Ground-state bootstrap of a circuit of five Josephson junctions on four islands

Superconducting islands 1, 2, 3 and 4 and the ground, 0, are joined by the junctions 1–4, 2–0, 2–4 (area 0.5, flux phase π), 3–0 and 4–0 (area 2). A junction of the default area, 1, has capacitance C and Josephson energy 15, in units of e²/2C. A further capacitance C joins each of 1–2, 2–3 and 3–4. H = 4nᵀc⁻¹n + V, where c is the capacitance matrix in units of C, nⱼ = −i ∂/∂φⱼ counts Cooper pairs, with no cut-off, and
  V = −15 cos φ₂ − 15 cos φ₃ − 30 cos φ₄ − 15 cos(φ₁ − φ₄) + 7.5 cos(φ₂ − φ₄).
Bound the ground energy E₀ on both sides.

Bounds, including derived ones, are rounded outwards (lower ones down, upper ones up). Gaps and growth factors come from the printed numbers.

Here c = [2, −1, 0, −1; −1, 3.5, −1, −0.5; 0, −1, 3, −1; −1, −0.5, −1, 4.5], so the charging energy is (75n₁² + 60n₁n₂ + 36n₁n₃ + 48n₁n₄ + 44n₂² + 40n₂n₃ + 32n₂n₄ + 44n₃² + 32n₃n₄ + 32n₄²)/24. The ground state is invariant under (φ₁, φ₂, φ₃, φ₄) → (−φ₁, −φ₂, −φ₃, −φ₄). For an angle θ, write i[H, θ] = 2κm with [θ, m] = i, and V′ = i[m, V]. The stationarity of m sin tθ is the recursion 2κt⟨m cos tθ m⟩ = ⟨V′ sin tθ⟩ − ½κt³⟨cos tθ⟩. For instance, at t = 1:
  θ = φ₁ − φ₄: κ = 59/24, m = (51n₁ + 14n₂ + 2n₃ − 8n₄)/59, V′ = (210 sin φ₂ + 30 sin φ₃ − 240 sin φ₄ + 885 sin(φ₁ − φ₄) − 165 sin(φ₂ − φ₄))/59
    ⟨m cos θ m⟩ = (21240 + 5760⟨cos φ₁⟩ − 3481⟨cos(φ₁ − φ₄)⟩ − 3960⟨cos(φ₁ − φ₂)⟩ − 5040⟨cos(φ₁ + φ₂ − φ₄)⟩ − 720⟨cos(φ₁ + φ₃ − φ₄)⟩ − 5760⟨cos(φ₁ − 2φ₄)⟩ + 720⟨cos(φ₁ − φ₃ − φ₄)⟩ + 5040⟨cos(φ₁ − φ₂ − φ₄)⟩ − 21240⟨cos(2φ₁ − 2φ₄)⟩ + 3960⟨cos(φ₁ + φ₂ − 2φ₄)⟩)/13924
  θ = φ₂: κ = 11/6, m = (15n₁ + 22n₂ + 10n₃ + 8n₄)/22, V′ = (330 sin φ₂ + 150 sin φ₃ + 240 sin φ₄ + 105 sin(φ₁ − φ₄) − 105 sin(φ₂ − φ₄))/22
    ⟨m cos θ m⟩ = (990 − 121⟨cos φ₂⟩ − 315⟨cos φ₄⟩ − 990⟨cos 2φ₂⟩ − 450⟨cos(φ₂ + φ₃)⟩ − 720⟨cos(φ₂ + φ₄)⟩ + 720⟨cos(φ₂ − φ₄)⟩ + 450⟨cos(φ₂ − φ₃)⟩ − 315⟨cos(φ₁ + φ₂ − φ₄)⟩ + 315⟨cos(φ₁ − φ₂ − φ₄)⟩ + 315⟨cos(2φ₂ − φ₄)⟩)/484

For a real periodic F, H is the local energy ε = (H exp F)/exp F plus a positive form in the operators ∂ⱼ − ∂ⱼF. Take
  F = 1.3 cos φ₂ + 1.4 cos φ₃ + 2.6 cos φ₄ + 1.6 cos(φ₁ − φ₄) − 0.3 cos(φ₂ − φ₄)
  ∂₁F = −1.6 sin(φ₁ − φ₄)
  ∂₂F = −1.3 sin φ₂ + 0.3 sin(φ₂ − φ₄)
  ∂₃F = −1.4 sin φ₃
  ∂₄F = −2.6 sin φ₄ + 1.6 sin(φ₁ − φ₄) − 0.3 sin(φ₂ − φ₄)
  ε = (−13298 − 1664 cos φ₁ − 14516 cos φ₂ − 14920 cos φ₃ − 31294 cos φ₄ − 13280 cos(φ₁ − φ₄) + 528 cos(φ₁ − φ₂) + 1859 cos 2φ₂ + 1820 cos(φ₂ + φ₃) + 2704 cos(φ₂ + φ₄) + 5636 cos(φ₂ − φ₄) − 1820 cos(φ₂ − φ₃) + 2156 cos 2φ₃ + 2912 cos(φ₃ + φ₄) − 2912 cos(φ₃ − φ₄) + 5408 cos 2φ₄ + 1456 cos(φ₁ + φ₂ − φ₄) + 224 cos(φ₁ + φ₃ − φ₄) + 1664 cos(φ₁ − 2φ₄) − 224 cos(φ₁ − φ₃ − φ₄) − 1456 cos(φ₁ − φ₂ − φ₄) − 546 cos(2φ₂ − φ₄) − 84 cos(φ₂ + φ₃ − φ₄) − 624 cos(φ₂ − 2φ₄) + 84 cos(φ₂ − φ₃ − φ₄) + 3776 cos(2φ₁ − 2φ₄) − 528 cos(φ₁ + φ₂ − 2φ₄) + 99 cos(2φ₂ − 2φ₄))/1200
A sum of squares proves ε ≥ −56.5, so E₀ ≥ −56.5.

At level L, an operator O combines products of up to L of V's exponentials, and of up to L − 1 with one nⱼ. Every state has ⟨O†O⟩ ≥ 0, and the ground state is stationary and has ⟨O†[H, O]⟩ ≥ 0 too. The least and greatest ⟨H⟩ that they allow bound E₀, by exactly checked semidefinite duals. The gap is from the lower bound to the best trial energy, relative to the zero-point energy, E₀ − min V ≈ 13.7.

L | operators | lower, from ⟨O†O⟩ alone | lower | upper | gap | seconds
1 | 15 | −54.64 | −54.53 | none | 0.054 | 0.1
2 | 99 | −53.813 | −53.7949 | −52.0 | 4.3×10⁻⁴ | 110

Trial states give E₀ ≤ −51.9 (a product state) and E₀ ≤ −53.7890 (all |nⱼ| ≤ 9). With constraints left out at level 2:

restriction | lower | distance from the best trial energy grows by
no exponential multiplies an nⱼ | −53.90 | ×19
no new operator uses φ₂ | −53.806 | ×2.9
no new operator uses φ₃ | −53.95 | ×27

The constraints bound other means too. The last two columns are uncertified.

mean of | certified at level 2, with ⟨H⟩ ≤ the trial energy | an optimum of ⟨O†O⟩ ≥ 0 at level 1 | product state
cos(φ₁ − φ₄) | [0.8571, 0.8583] | 0.86 | 0.78
cos φ₂ | [0.8356, 0.8380] | 0.83 | 0.83

With a flux phase of 0 on junction 2–4 instead, level 2 and a trial state put E₀ in [−66.5154, −66.5115], lower by at least 12.7. The harmonic approximation min V + ½Σω, with min V ≈ −67.5 and ω ≈ 2.67, 5.76, 8.71, 10.95, gives −53.455, which is provably too high.